A particle in an octomino

· · · A ·
B C D E F
G · · H ·

A to H are unit squares. Bound the lowest eigenvalue λ of the continuum −∇² in the lettered region, with ψ = 0 on its walls. How is the kinetic energy shared between the directions?

Bounds, including the ranges in percent, are rounded outwards (lower ones down, upper ones up). Gaps and those ranges come from the printed bounds.

Enlarging the region lowers λ, so the enclosing 5×3 box gives λ ≥ π²(1/25 + 1/9) ≥ 1.491. Rounding it into a disc of the same area 8 also lowers it (Faber–Krahn), so λ ≥ 2.4048²π/8 ≥ 2.271. Along a wall-to-wall chord of length ℓ, the kinetic energy is at least π²/ℓ² per unit probability. Summed over the axis-parallel chords through a point, 1/ℓ² is 1/25 + 1/9 = 34/225 in E; 1/25 + 1/4 = 29/100 in B; 1/25 + 1 = 26/25 in C, D and F; 1/9 + 1 = 10/9 in A and H; 1/4 + 1 = 5/4 in G. So λ ≥ 34π²/225 ≥ 1.491.

The inscribed 5×1 rectangle BCDEF gives λ ≤ 26π²/25 ≤ 10.27. A better trial state mixes the normalized ground states of three rectangles, each extended by zero: u₁ on BCDEF (5×1, level 10.27), u₂ on AEH (1×3, level 10.97) and u₃ on BG (1×2, level 12.34). Where they overlap, (∫uᵢuⱼ, ∫∇uᵢ·∇uⱼ) is (0.326, 0.488) for u₁u₂; (0.104, 0.300) for u₁u₃. These are rounded to the safe side, and ψ = 10u₁ + 8u₂ + u₃ has ∫ψ² ≥ 219.24 and ∫|∇ψ|² ≤ 1825.5, so λ ≤ 8.327.

Hersch's method gives each shared edge its own number p, and adds p∫ψ² over that edge to the energy on one side and −p∫ψ² on the other, which changes nothing in total. Each square then separates into intervals with these Robin coefficients at their ends (∞ at walls), and λ is at least the lowest square's level. The table gives each interval's two coefficients and its ground state, with rounded constants and coordinates measured within the square, and adds up the exact levels, each rounded down.

square | x ends: ground state | y ends: ground state | level ≥
A | (∞, ∞): sin(πx) | (−2, ∞): sinh(1.92(1−y)) | 9.86 − 3.67 = 6.19
B | (∞, −0.7): sin(0.921x) | (2, ∞): sin(2.29(1−y)) | 0.84 + 5.23 = 6.07
C | (0.7, −1.9): cosh(1.94x + 0.38) | (∞, ∞): sin(πy) | −3.76 + 9.86 = 6.10
D | (1.9, −1.9): exp(1.9x) | (∞, ∞): sin(πy) | −3.61 + 9.86 = 6.25
E | (1.9, 2): cos(1.70x − 0.84) | (2, 2): cos(1.72y − 0.86) | 2.90 + 2.96 = 5.86
F | (−2, ∞): sinh(1.92(1−x)) | (∞, ∞): sin(πy) | −3.67 + 9.86 = 6.19
G | (∞, ∞): sin(πx) | (∞, −2): sinh(1.92y) | 9.86 − 3.67 = 6.19
H | (∞, ∞): sin(πx) | (∞, −2): sinh(1.92y) | 9.86 − 3.67 = 6.19

Hence λ ≥ 5.86, set by E. Subdividing tightens this. Each row below uses the optimal p on its grid for the lower bound, and Rayleigh–Ritz with piecewise biquadratic functions for the upper one. Graded parts grow as 1:3:5:… from both ends.

parts per side | numbers p | functions | lower | upper | gap/upper | time
1 | 7 | 15 | 5.98 | 6.80 | 12% | 6 ms
2 equal | 46 | 93 | 5.98 | 6.74 | 11% | 10 ms
4 equal | 220 | 441 | 6.26 | 6.66 | 6.0% | 20 ms
8 equal | 952 | 1905 | 6.43 | 6.63 | 3.0% | 80 ms
8 graded | 952 | 1905 | 6.524 | 6.605 | 1.2% | 90 ms
16 graded | 3952 | 7905 | 6.577 | 6.601 | 0.36% | 0.4 s

The certificate's 5.86 closes 83% of the gap between Faber–Krahn's 2.271 and the upper bound 6.601.

Let T be the ground state's kinetic energy along the x axis. Multiplying that term by t is the same as dividing lengths along the axis by √t, and the new level is at most 6.601 + (t − 1)T.

t | lower | upper | hence
0.25 | 3.027 | 3.040 | T ≤ 4.77
0.64 | 5.192 | 5.222 | T ≤ 3.92
0.81 | 5.901 | 5.937 | T ≤ 3.69
1.21 | 7.161 | 7.205 | T ≥ 2.66
1.44 | 7.696 | 7.741 | T ≥ 2.48
4 | 10.341 | 10.373 | T ≥ 1.24

With 6.577 ≤ λ ≤ 6.601, T is 40% to 57% of λ along x (the best trial state has 48.1%).